Moment hierarchy for the spin-1/2 Heisenberg model on a six-coordinated tetragonal net, J = (1, 0.3)

Spins 1/2 sit on an infinite six-coordinated tetragonal net. Its 3D cell has two sites (A1, A2), and A1(0,0,1) is A1 shifted by (0,0,1) cells. Each cell's six bonds form two symmetry classes:
class 1, J₁ = 1: A1–A1(0,0,1), A2–A2(0,1,0) (making chains)
class 2, J₂ = 0.3: A1–A2, A1–A2(1,0,0), A1–A2(0,0,−1), A1–A2(1,−1,0) (making a connected net)
H = Σ J Sᵢ·Sⱼ counts each bond once, with ħ = 1. Bound the ground-state energy per site, e.

Bounds and proved ranges are rounded outwards (lower ends down, upper ends up). Gaps and percentages come from the printed numbers.

Let c₁, c₂ be the means of ⟨S·S⟩ over each class. Then e = c₁ + 0.6 c₂. Squares give a first bound. Their four-spin terms cancel by S×S = iS, and an unbonded pair is given its extreme S·S.
Let S be A1's spin, and L₁ the sum over A1(0,0,1), A1(0,0,−1) and L₂ the sum over A2, A2(1,0,0), A2(0,0,−1), A2(1,−1,0). For U = −2.18 S − 0.5 L₁ − 0.11 L₂ + iS×(L₁ + 0.22 L₂) and V = 1.09 + S·(L₁ + 0.22 L₂),
  0 ≤ U†·U + V² = 4.7524 + 6.72 S·L₁ + 1.8216 S·L₂ + L₁² + 0.44 L₁·L₂ + 0.0484 L₂².
On average S·L₁ = 2c₁, S·L₂ = 4c₂, L₁² ≤ 2, L₁·L₂ ≤ 1.5 + 2c₂ and L₂² ≤ 5.5 + 2c₁, so 13.5368 c₁ + 8.1664 c₂ ≥ −7.6786.
Multiplying by 0.07387 gives e ≥ −0.56722 + R, with the remainder R = 0.00004 c₁ − 0.00326 c₂ (rounded away from zero). Since c₁ ≥ −3/4 and c₂ ≤ 1/4, R ≥ −0.00085. So e ≥ −0.5681.

Any state bounds e from above. These repeat a unit along the given cell vectors, perhaps with commuting or disjoint gates on top, so that interval arithmetic can evaluate them on the infinite lattice.
optimized unit | repeated by | e ≤
eight unentangled spins | (1,0,0) (0,2,0) (0,0,2) | −0.2610
eight spins with 24 commuting gates exp(−iθSᶻSᶻ), one a bond, in local axes | (1,0,0) (0,2,0) (0,0,2) | −0.4091
one 12-site and two 6-site clusters | (2,−2,0) (1,1,2) (0,1,−2) | −0.4222
one 12-site and two 6-site clusters joined by five 4-site gates | (2,−2,0) (1,1,2) (0,1,−2) | −0.4389

The matrix ⟨P†Q⟩ over any list of operators is positive semidefinite in every state. A ground state averaged over symmetries keeps its energy, so entries can be equated under translations and 8 point operations, and many vanish or coincide by spin symmetries and time reversal. Optimizing over the remaining entries, or moments, is a semidefinite program, whose dual certificate is verified in interval arithmetic. The list is centred on A1, with 1 included, and reach is the sum of an operator's sites' distances from the centre, in bonds. For example, with A1, A1(0,0,1), A2 as sites 0 to 2, the matrix's real part, summed over components, includes
P \ Q | S₀ | S₁ | S₂ | iS₀×S₁ | iS₀×S₂
S₀ | 3/4 | c₁ | c₂ | −c₁ | −c₂
S₁ | c₁ | 3/4 | c₂ | c₁ | 0
S₂ | c₂ | c₂ | 3/4 | 0 | c₂
iS₀×S₁ | −c₁ | c₁ | 0 | 3/8 − (1/2)c₁ | (1/2)c₂
iS₀×S₂ | −c₂ | 0 | c₂ | (1/2)c₂ | 3/8 − (1/2)c₂

rung | operators added (how many) | moments | e ≥ | relative gap to −0.4389 | uncertified c₁, c₂ | seconds
1 | Sᵢ to reach 1 (7) | 7 | −0.7838 | 79% | −0.72, −0.11 | <0.1
2 | Sᵢ to reach 3 (87) | 96 | −0.7838 | 79% | −0.72, −0.11 | <0.1
3 | Sᵢ·Sⱼ on bonds to reach 4 (55) | 231 | −0.6006 | 37% | −0.55, −0.09 | 0.1
4 | Sᵢ×Sⱼ on bonds to reach 3 (33) | 378 | −0.4931 | 12% | −0.46, −0.06 | 0.2
5 | rank-2 SᵢSⱼ on bonds to reach 3 (33) | 378 | −0.4931 | 12% | −0.46, −0.06 | 0.3
6 | products of spins two steps apart to reach 2 (108) | 1005 | −0.4872 | 11% | −0.45, −0.06 | 1
7 | three-spin products to reach 2 (60) | 1373 | −0.4834 | 10% | −0.45, −0.05 | 2
8 | Sᵢ to reach 4 (189); Sᵢ·Sⱼ on bonds to reach 6 (184); three-spin products to reach 3 (156) | 4275 | −0.4752 | 8.3% | −0.45, −0.04 | 26
Rank 2 is the symmetric traceless part of the tensor product, and pairs two steps apart get all three products. Three-spin products live on connected triples, as Sᵢ(Sⱼ·Sₖ) and Sᵢ·(Sⱼ×Sₖ). The levels of a two-arm star require 2c₁ ≥ −1, but rungs 1, 2 and 3 have −1.44, −1.44 and −1.10. Rung 4 has −0.92.

Starting from rung 7's −0.4834, each group of operators is either dropped or extended by one shell, and the extensions' gains were used to choose rung 8:
operators | e ≥ if dropped | next reach (how many) | moments | e ≥ if extended
Sᵢ | −0.4993 | 4 (189) | 2554 | −0.4794
Sᵢ·Sⱼ on bonds | −0.4835 | 5 (131) | 1953 | −0.4823
Sᵢ×Sⱼ on bonds | −0.4963 | 4 (55) | 1721 | −0.4833
rank-2 SᵢSⱼ on bonds | −0.4834 | 4 (55) | 1721 | −0.4834
products of spins two steps apart | −0.4880 | 3 (240) | 2609 | −0.4826
three-spin products | −0.4872 | 3 (156) | 1823 | −0.4774
Dropping Sᵢ costs most, 0.0159 or 36% of that rung's gap. Of the extensions that were run, that of three-spin products gains most, 0.006 or 13% of that rung's gap. Adding Sᵢ·Sⱼ on bonds gained 0.1832 at first, but only 0.0001 of that is lost by dropping them now.

Rung 8 raises the −0.5681 worked out above to −0.4752, with a separate certificate that isn't printed. So −0.4752 ≤ e ≤ −0.4389, which is 0.1779 to 0.2142 below the unentangled state's −0.2610. Diagonalizing 18 sites with periods (2,−1,0) (1,0,2) (0,2,−1) gives an uncertified −0.4389. Minimizing and maximizing a mean under rung 7 and e ≤ −0.4389 bounds it too.
symmetry-averaged mean | rung 8, uncertified | best trial state | proved range
c₁ | −0.449 | −0.436 | −0.468 to −0.358
c₂ | −0.043 | −0.005 | −0.135 to 0.035
S·S on A1–A1(0,1,0) (2 steps) | 0.067 | not run | −0.279 to 0.222
S·S on A1–A2(0,1,0) (2 steps) | 0.031 | not run | −0.050 to 0.088
S·S on A1–A1(0,1,1) (3 steps) | −0.078 | not run | ≥ −0.296
S·S on A1–A2(−1,0,−1) (3 steps) | −0.006 | not run | −0.168 to 0.165
S·S on A1–A1(0,2,1) (4 steps) | −0.052 | not run | not run

At other values of J₂, rung 7 and a state with commuting gates, its repeating unit and angles chosen afresh for each row, give these bounds, beside the rung's uncertified means:
J₂ | e ≥ | e ≤ | relative gap | c₁ | c₂ | S·S on A1–A1(0,1,0)
−0.3 | −0.4802 | −0.4084 | 18% | −0.46 | 0.04 | 0.03
−0.1 | −0.4695 | −0.4049 | 16% | −0.47 | 0.02 | 0.02
0.1 | −0.4697 | −0.4049 | 16% | −0.47 | −0.02 | 0.02
0.5 | −0.5087 | −0.4189 | 21% | −0.43 | −0.08 | 0.05
0.7 | −0.5473 | −0.4375 | 25% | −0.38 | −0.12 | 0.05
1.1 | −0.6907 | −0.5390 | 28% | −0.15 | −0.24 | 0.05